Handy–Bessis bounds for the potential 0.5/r + r² inside a hard wall at r = 3 (five dimensions, ℓ = 0)

A particle in five dimensions has H = p² + V(r) inside a hard wall at r = 3, with V = 0.5/r + r² and ħ = 2m = 1. Its angular momentum is ℓ = 0. Bound the lowest level of this sector, E₀.

Bounds, including derived ones, are rounded outwards (lower ones down, upper ones up). Widths come from the printed numbers.

The reduced radial function u obeys −u″ + Uu = Eu, with U = 2r⁻² + 0.5r⁻¹ + r², and vanishes at the origin like r². The lowest state has no node, so μₜ = ∫rᵗ Gu dr, with G = r², are the moments of a positive measure. For a test function Gh, (H − E)Gh = GR with
  R = −h″ − 4r⁻¹h′ + (r² + 0.5r⁻¹ − E)h.
At E = E₀, ∫GRu dr = −σh(3), where σ = r² |u′| at r = 3. Taking h = rᵗ gives
  μₜ₊₂ − Eμₜ + 0.5μₜ₋₁ − t(t + 3)μₜ₋₂ + σ·3ᵗ = 0
With μ₀ = 1, in terms of E, μ₁, μ₋₁ and μ₂,
  σ = E − 0.5μ₋₁ − μ₂
  μ₃ = −0.5 − 3E + Eμ₁ + 5.5μ₋₁ + 3μ₂
  μ₄ = 10 − 9E − 0.5μ₁ + 4.5μ₋₁ + 9μ₂ + Eμ₂
  μ₅ = −27.5E − 3E² + 18μ₁ + E²μ₁ + 13.5μ₋₁ + 5.5Eμ₋₁ + 26.5μ₂ + 3Eμ₂

Their Hankel matrix must be positive, also when weighted by 3r⁻¹ − 1. For instance,
  μ₁μ₃ − μ₂² = −0.5μ₁ − 3Eμ₁ + Eμ₁² + 3μ₁μ₂ + 5.5μ₁μ₋₁ − μ₂² ≥ 0
  μ₂μ₄ − μ₃² = −0.25 − 3E − 9E² + Eμ₁ + 6E²μ₁ + 13μ₂ + 9Eμ₂ + 5.5μ₋₁ + 33Eμ₋₁ − E²μ₁² − 0.5μ₁μ₂ − 6Eμ₁μ₂ − 11Eμ₁μ₋₁ + Eμ₂² − 28.5μ₂μ₋₁ − 30.25μ₋₁² ≥ 0
Where that fails, some h has R > 0 and is not negative at a wall, which the integral above forbids at E₀. At E = 4.3,
  h = r² − 6r + 9.6
  h′ = 2r − 6
  h″ = 2
  R = r⁴ − 6r³ + 5.3r² + 26.3r − 54.28 + 28.8r⁻¹
R is positive for 0 < r < 3, with minimum 0.62 at r ≈ 1.20. As h > 0 too, the local energy E + R/h exceeds E, and E₀ > 4.3 (Barta).
At E = 5.35,
  h = r⁶ − 5r⁵ − 30r⁴ + 256r³ − 530r² + 42r + 648.1
  h′ = 6r⁵ − 25r⁴ − 120r³ + 768r² − 1060r + 42
  h″ = 30r⁴ − 100r³ − 360r² + 1536r − 1060
  R = r⁸ − 5r⁷ − 35.35r⁶ + 283.25r⁵ − 426r⁴ − 1142.6r³ + 4451.6r² − 5097.7r + 1853.665 + 156.05r⁻¹
R is positive for 0 < r < 3, with minimum 0.49 at r ≈ 1.34. Also h > 0, so E₀ > 5.35.
At E = 6,
  h = r⁴ − 8.3r³ + 20.4r² − 6r − 22.46
  h′ = 4r³ − 24.9r² + 40.8r − 6
  h″ = 12r² − 49.8r + 40.8
  R = r⁶ − 8.3r⁵ + 14.4r⁴ + 44.3r³ − 177.01r² + 195.6r − 72.24 + 12.77r⁻¹
R is positive for 0 < r < 3, with minimum 0.098 at r ≈ 1.84. Here h(3) = 0.04, and h changes sign at r ≈ 2.89. Kept only where h < 0, so that hR < 0, the test function is a trial state of energy below E, so E₀ < 6.
At E = 5.49,
  h = −r⁶ + 90r⁴ − 535r³ + 1133r² − 580r − 572.7
  h′ = −6r⁵ + 360r³ − 1605r² + 2266r − 580
  h″ = −30r⁴ + 1080r² − 3210r + 2266
  R = −r⁸ + 95.49r⁶ − 535.5r⁵ + 692.9r⁴ + 2402.15r³ − 9580.37r² + 13380.7r − 8475.877 + 2033.65r⁻¹
R is positive for 0 < r < 3, with minimum 0.79 at r ≈ 1.76. Here h(3) = 0.3, and h changes sign just inside the wall, so E₀ < 5.49.
The table has the best bounds found as more moments are used, each with an exactly checked h. Diagonalization guides the search for E. The interval's width is relative to the first excitation energy in this sector, E₁ − E₀ ≈ 4.78.

moments up to | matrix size | E₀ | width | seconds
r² | 2 | ≥ 1.1 | — | 0.02
r⁴ | 3 | ≥ 4.6 | — | 0.03
r⁶ | 4 | [5.25, 5.93] | 0.14 | 0.04
r⁸ | 5 | [5.37, 5.475] | 0.022 | 0.04
r¹⁰ | 6 | [5.4412, 5.449] | 0.0016 | 0.05
r¹² | 7 | [5.44332, 5.44372] | 8.4×10⁻⁵ | 0.07
r¹⁴ | 8 | [5.4435874, 5.443599] | 2.4×10⁻⁶ | 0.09
r¹⁶ | 9 | [5.44359064, 5.44359090] | 5.4×10⁻⁸ | 0.1

With moments up to r⁸: without the matrix weighted by 3r⁻¹ − 1, only E₀ ≥ 2.3 is found.

Let E* be the lowest level for ℓ = 1. With test functions r³ h, and now μₜ = ∫rᵗ r³ u dr and σ = r³ |u′| at r = 3,
  R = −h″ − 6r⁻¹h′ + (r² + 0.5r⁻¹ − E)h
  μₜ₊₂ − Eμₜ + 0.5μₜ₋₁ − t(t + 5)μₜ₋₂ + σ·3ᵗ = 0
  σ = E − 0.5μ₋₁ − μ₂
  μ₃ = −0.5 − 3E + Eμ₁ + 7.5μ₋₁ + 3μ₂
  μ₄ = 14 − 9E − 0.5μ₁ + 4.5μ₋₁ + 9μ₂ + Eμ₂
At E = 7.2,
  h = −r⁴ + 55r² − 230r + 276.2
  h′ = −4r³ + 110r − 230
  h″ = −12r² + 110
  R = −r⁶ + 62.2r⁴ − 230.5r³ − 83.8r² + 1683.5r − 2873.64 + 1518.1r⁻¹
R is positive for 0 < r < 3, with minimum 0.63 at r ≈ 1.53. Also h > 0, so E* > 7.2.
At E = 7.54,
  h = r⁶ − 200r⁵ + 2300r⁴ − 10150r³ + 19350r² − 10567r − 6827.8
  h′ = 6r⁵ − 1000r⁴ + 9200r³ − 30450r² + 38700r − 10567
  h″ = 30r⁴ − 4000r³ + 27600r² − 60900r + 38700
  R = r⁸ − 200r⁷ + 2292.46r⁶ − 8641.5r⁵ + 1842r⁴ + 77114r³ − 240601.8r² + 332950.18r − 224701.888 + 59988.1r⁻¹
R is positive for 0 < r < 3, with minimum 1.1 at r ≈ 1.81. Here h(3) = 0.2, and h changes sign just inside the wall, so E* < 7.54.
Moments up to r¹⁶ put E* in [7.51122624, 7.51122653], and E* − E₀ in [2.06763534, 2.06763589].